The best order of 5 unequal ions in a linear harmonic trap

5 classical particles move on the x axis: 2 of kind A (charge q = 1, trap energy 0.5x² − 0.2x), 2 of kind B (charge q = 2, trap energy x²) and 1 of kind C (charge q = 3, trap energy 1.5x²). A pair at distance r adds qq′/r. Find the order in the ground state, and enclose its energy E₀.

Bounds, including the cost of other orders, are rounded outwards (lower ones down, upper ones up), and the closest rival's energy down and its slack up. Percentages come from the printed bounds.

In a fixed order each pair energy is convex in x′ − x, so it lies above its tangent at trial positions, a constant force qq′/r². The particles then decouple. With G the net force on one from the others and the linear term, minimizing kx²/2 − Gx, where k = q, gives E ≥ E_trial − Σ (kx − G)²/(2k) for that whole order. Take BBCAA at −1.96, −0.75, 0.53, 1.67, 2.54. For each later particle, a row gives the distance, the pair energy and the force on that particle.
B₁ | 1.21, 3.30579, 2.732 | 2.49, 2.40964, 0.968 | 3.63, 0.55096, 0.152 | 4.5, 0.44444, 0.099
B₂ | 1.28, 4.6875, 3.662 | 2.42, 0.82645, 0.342 | 3.29, 0.6079, 0.185
C₃ | 1.14, 2.63158, 2.308 | 2.01, 1.49254, 0.743
A₄ | 0.87, 1.14943, 1.321
particle | G | kx | slack
B₁ | −3.951 | −3.92 | 0.00024
B₂ | −1.457 | −1.5 | 0.00046
C₃ | 1.579 | 1.59 | 2.0×10⁻⁵
A₄ | 1.681 | 1.67 | 6.1×10⁻⁵
A₅ | 2.548 | 2.54 | 3.2×10⁻⁵
The rows' pair energies sum to 6.71083 + 6.12185 + 4.12412 + 1.14943, and the trap adds 8.60370. The minimum for BBCAA is therefore in [26.70911, 26.70993].

trial for BBCAA | lower | upper | gap/E₀
equal spacing 1.1 from −1.8, matched to the equilibrium | 25.2 | 27.1 | 7.1%
equilibrium rounded to 0.1 | 26.22 | 26.77 | 2.1%
equilibrium rounded to 0.01 | 26.70911 | 26.70993 | 0.0031%
equilibrium rounded to 0.001 | 26.7097837 | 26.7097904 | 2.5×10⁻⁵%

The closest rival, BCBAA, taken at −1.92, −0.52, 0.75, 1.72, 2.58, has the unbalanced forces −0.032, −0.009, 0.058, 0.002, −0.02, so it can't go below its energy less its slack, 26.7286 − 0.0014 = 26.7272. Certifying all 30 orders at their equilibria, in interval arithmetic, took 0.04 s. The table has the lowest 14 and the highest two.
rank | order | spacings | E, at least
1 | BBCAA | 1.22, 1.28, 1.14, 0.87 | 26.7097893
2 | BCBAA | 1.40, 1.27, 0.97, 0.86 | 26.7283
3 | CBBAA | 1.32, 1.09, 0.96, 0.85 | 27.027
4 | BCABA | 1.40, 1.05, 0.89, 1.10 | 27.068
5 | BBACA | 1.20, 0.89, 1.02, 1.31 | 27.259
6 | BACBA | 0.99, 1.04, 1.30, 1.12 | 27.286
7 | ABCBA | 1.06, 1.30, 1.31, 1.13 | 27.320
8 | CBABA | 1.31, 0.88, 0.88, 1.10 | 27.388
9 | ACBBA | 1.24, 1.27, 1.13, 1.12 | 27.424
10 | BABCA | 0.97, 0.88, 1.26, 1.32 | 27.451
11 | ABBCA | 1.05, 1.12, 1.27, 1.32 | 27.456
12 | CABBA | 1.08, 0.86, 1.11, 1.11 | 27.582
13 | BCAAB | 1.40, 1.03, 0.69, 0.92 | 27.627
14 | BACAB | 0.99, 1.04, 1.06, 0.96 | 27.79
29 | BAABC | 0.95, 0.67, 0.83, 1.29 | 28.60
30 | AABBC | 0.82, 0.90, 1.07, 1.31 | 28.69
The first equilibrium's energy is at most 26.7097894. So 26.7097893 ≤ E₀ ≤ 26.7097894, and the ground state is BBCAA. Any other order costs at least 0.018 more, about 0.067% of E₀.